A bulk donor with uniaxial chiral spin–orbit coupling

In effective atomic units, H = ½p² + 0.6(σ_xp_x + σ_yp_y) + ½σ_zp_z − 1/r, with Pauli matrices σ. Enclose E, the lowest level with J_z = L_z + σ_z/2 = 1/2, in the 3D continuum.

Bounds are rounded outwards (lower ones down, upper ones up), and each ε up to which W ≥ 0 is proved is rounded down. Gaps and percentages come from the printed numbers.

Without the attraction, H₀ has the lowest band ½p² − √((0.6p_x)² + (0.6p_y)² + (½p_z)²). Its minimum is at |p| = 0.6, where the energy is E₀ = −0.6²/2 = −0.18.

Absorbing the coupling into a matrix gauge field costs at most (0.25 + 0.36 + 0.36)/2, so the diamagnetic inequality gives E ≥ −0.5 − 0.485 = −0.985. Giving 0.31p² to the attraction puts its lowest level in this sector, n = 1, at −0.5/0.62. Then the band of H₀ − 0.31p² starts at −0.6²/0.76 = −9/19. Together, E ≥ −1.2802. From above, the trial function e^(−λr) with nℓ, m, spin = 1s, 0, ↑ has ⟨H⟩ = 0.5λ² − λ, and λ = 1 gives E ≤ −0.5.

To prove E ≥ ε, show that H − ε has no negative eigenvalue. For a share t of the kinetic energy, write H − ε = [t(p² + λ²)/2 − 1/r] + W. The bracket is diagonal in the Sturmians, which are Coulomb functions with the common exponent λ and ⟨1/r⟩ = 1, here times i^ℓ. Its entries are tλn − 1, with n = radial nodes + ℓ + 1, so only the first few are negative. If W ≥ 0, then W ≥ WP(PWP)⁻¹PW for any projector P (Aronszajn), and with P on a few Sturmians that leaves a finite matrix. For one function φ, with w = ⟨s, Wφ⟩ on each Sturmian s, the determinant changes sign, so that one negative eigenvalue is lifted, if ⟨φ, Wφ⟩ + Σw²/(tλn − 1) < 0. Sturmians left out of a table have w = 0.

Take t = 0.59, λ = 1.3 and ε = −0.938. Then the band of H₀ − 0.295p² starts at −0.6²/0.82 = −18/41. That is at least ε + tλ²/2 = −0.43945, so W ≥ 0. For the single Sturmian φ with nℓ, m, spin = 1s, 0, ↑,
  Wφ = [0.533/r + 0.093 + 0.6(σ_xp_x + σ_yp_y) + ½σ_zp_z]φ.
The table has each operator's element between s and φ at λ = 1. By scaling, w is their sum with the weights 0.093/1.3 ≈ 0.071538, 0.6 and 0.5, plus 0.533 for s = φ.
s (nℓ, m, spin) | overlap | σ_xp_x + σ_yp_y | σ_zp_z | w | tλn − 1 | w²/(tλn − 1)
1s, 0, ↑ | 1 | 0 | 0 | 0.6045 | −0.233 | −1.568
2s, 0, ↑ | −√2/2 | 0 | 0 | −0.05059 | 0.534 | 0.0048
2p, 1, ↓ | 0 | −1 | 0 | −0.6000 | 0.534 | 0.6742
2p, 0, ↑ | 0 | 0 | √2/2 | 0.3536 | 0.534 | 0.2341
The last column and ⟨φ, Wφ⟩ = 0.6045 add up to −0.050 < 0. That lifts the bracket's only negative entry, so E ≥ −0.938.

A mixture φ = Σ c·s does better, at t = 0.55, λ = 1.3 and ε = −0.87. Then the band of H₀ − 0.275p² starts at −0.6²/0.9 = −0.4. That covers ε + tλ²/2 = −0.40525. With ⟨X⟩ for ⟨s, Xφ⟩ at λ = 1.3,
  w = ⟨s, Wφ⟩ = 0.585·n·c + 0.025⟨1⟩ + 0.6⟨σ_xp_x + σ_yp_y⟩ + 0.5⟨σ_zp_z⟩.
s (nℓ, m, spin) | c | ⟨1⟩ | ⟨σ_xp_x + σ_yp_y⟩ | ⟨σ_zp_z⟩ | w | tλn − 1 | w²/(tλn − 1)
1s, 0, ↑ | 15 | 11.54 | −5.000 | −2.121 | 5.003 | −0.285 | −87.82
2s, 0, ↑ | 0 | −8.159 | 0 | 0 | −0.2040 | 0.43 | 0.097
2p, 1, ↓ | 5 | 7.692 | −15.00 | 0 | −2.958 | 0.43 | 20.35
2p, 0, ↑ | −3 | −4.6154 | 0 | 10.607 | 1.678 | 0.43 | 6.548
3s, 0, ↑ | 0 | 0 | 2.887 | 1.225 | 2.345 | 1.145 | 4.803
3p, 1, ↓ | 0 | −3.846 | 0 | 0 | −0.09615 | 1.145 | 0.0081
3p, 0, ↑ | 0 | 2.308 | 0 | 0 | 0.05770 | 1.145 | 0.0029
3d, 1, ↓ | 0 | 0 | 4.24264 | −5.00000 | 0.04558 | 1.145 | 0.0018
3d, 0, ↑ | 0 | 0 | 4.0825 | −3.4641 | 0.7175 | 1.145 | 0.45
Here Σ cw = 55.22 and the last column sums to −55.56. Their total is negative, so E ≥ −0.87.

Now P takes all Sturmians with n ≤ N. The upper bound is Rayleigh–Ritz's in the same shells, with its own λ, and both are checked in interval arithmetic.
N | functions | λ | t | lower | upper | gap/binding | seconds, given λ
1 | 1 | 1.4 | 0.544 | −0.933 | −0.50 | 0.64 | 0.009
2 | 4 | 1.3 | 0.55 | −0.8688 | −0.847 | 0.032 | 0.008
3 | 9 | 1.3 | 0.548 | −0.86176 | −0.8592 | 0.0038 | 0.009
5 | 25 | 1.3 | 0.547 | −0.8611250 | −0.861110 | 2.2e-5 | 0.01
7 | 49 | 1.3 | 0.54 | −0.861121495 | −0.861121423 | 1.1e-7 | 0.01
The binding energy obeys 0.681121423 ≤ E₀ − E ≤ 0.681121495, and relative gaps use its lower end. The earlier lower bounds fall short of the best upper one by 18% (diamagnetic inequality), 62% (shared kinetic energy), 11% (one-function projection) and 1.3% (mixture).

Perturbation theory from −1/2 adds −0.485 (ℓ = 1) at second order. Its total, −0.985, is below the best lower bound by 18% of the binding energy.

Keeping only the lowest angular momenta, at N = 5 and the same λ, with t searched afresh:
max ℓ | its weight in ψ at N = 7 (uncertified) | lower | upper
0 | 0.71361 | −0.929 | −0.49
1 | 0.28449 | −0.86209 | −0.8595
2 | 0.00167 | −0.861168 | −0.86087
3 | 2.3e-4 | −0.8611253 | −0.861109

At N = 5 and λ = 1.3, a small t leaves more Sturmians with tλn < 1, and a large t makes W ≥ 0 fail sooner:
t | 1/(tλ) | W ≥ 0 is proved up to ε = | lower
0.05 | 15.4 | −0.2318 | none found
0.1 | 7.69 | −0.2845 | none found
0.3 | 2.56 | −0.5107 | −0.861152
0.547 | 1.41 | −0.8596 | −0.8611250
0.77 | 0.999 | −1.4333 | −1.434

The best Ritz function's moments (uncertified), with the first trial's in brackets, are ⟨1/r⟩ ≈ 1.11 (1.00), ⟨r⟩ ≈ 1.31 (1.50), ⟨σ_xp_x + σ_yp_y⟩ ≈ −0.778 (0), ⟨σ_zp_z⟩ ≈ −0.283 (0) and ⟨σ_z⟩ ≈ 0.562 (1.00).

Other levels, bounded the same way:
sector | level | lower | upper | level − E ≥ | ≤
J_z = 3/2 | 1 | −0.46930 | −0.46929 | 0.39182 | 0.39184
J_z = 5/2 | 1 | −0.36671 | −0.36670 | 0.49441 | 0.49443

Varying a factor on the coupling:
factor | E₀ | binding at least | at most
0.3 | −0.0162 | 0.52528 | 0.52529
0.7 | −0.0882 | 0.60780 | 0.60781
1 | −0.18 | 0.68112 | 0.68113
1.4 | −0.3528 | 0.77976 | 0.77977